The Neumann gap of a hexomino

A B ·
C · ·
D E F

With ∂ψ/∂n = 0 on the boundary of these 6 unit squares, the continuum −∇² has λ₁ = 0. Bound λ₂. Does the Payne–Weinberger bound for convex regions survive?

Bounds are rounded outwards (lower ones down, upper ones up). Widths and ratios come from the printed bounds.

Let m be the mean of ψ on a square. Over adjacent pairs, Σ(m − m′)² ≤ ∫|∇ψ|², and the variance within the squares is at most ∫|∇ψ|²/π². Adding the variances between and within them gives 1/λ₂ ≤ 1/a + 1/π², where a is the gap of the squares' graph Laplacian.

The graph is a tree. Join every pair of squares by its path. By Cauchy–Schwarz, 6/a is at most the largest total length of the paths through one link.

link | smaller side | sizes | each side's summed distances to it | total length
CD | ABC | 3, 3 | 3, 3 | 3×3 + 3×3 + 3×3 = 27
AC | AB | 2, 4 | 1, 6 | 2×4 + 4×1 + 2×6 = 24
DE | EF | 2, 4 | 1, 6 | 2×4 + 4×1 + 2×6 = 24
AB | B | 1, 5 | 0, 10 | 5 + 10 = 15
EF | F | 1, 5 | 0, 10 | 5 + 10 = 15

So a ≥ 2/9 and λ₂ ≥ 0.217. The Laplacian has the diagonal (2, 1, 2, 2, 2, 1). With 0.267 taken off it, the pivots are 1.73, 0.156, −0.979, 2.75, 1.37, 0.0031. Only C's is negative, so a > 0.267 and λ₂ ≥ 0.259. From above, try a bilinear ψ with these corner values:

−16 −18 −19   ·
−10 −14 −20   ·
  0   5  18  22
  5  10  18  22

Summed from A to F, ∫|∇ψ|² = (208 + 112 + 1344 + 300 + 724 + 96)/6 = 464, ∫ψ² = (7672 + 11392 + 1464 + 1050 + 6208 + 14448)/36 = 7039/6 and ∫ψ = 3/4. Without its mean, ψ gives λ₂ ≤ 0.396. On triangles of diameter h, Crouzeix–Raviart elements with Liu's correction, and conforming linear ones, give these lower and upper bounds:

h | edges | lower | upper | width/upper | time
1 | 43 | 0.304 | 0.399 | 24% | 7 ms
1/2 | 158 | 0.326 | 0.363 | 10% | 20 ms
1/4 | 604 | 0.336 | 0.350 | 4.0% | 30 ms
1/8 | 2360 | 0.3400 | 0.3455 | 1.6% | 0.1 s (also bounding λ₃ to λ₆)

The farthest corners are 3 apart across and 3 in height. For a convex region, Payne and Weinberger would give λ₂ ≥ π²/18 = 0.548. Here that is false: it is 1.59 times the upper bound 0.3455, and the bilinear trial state already refutes it.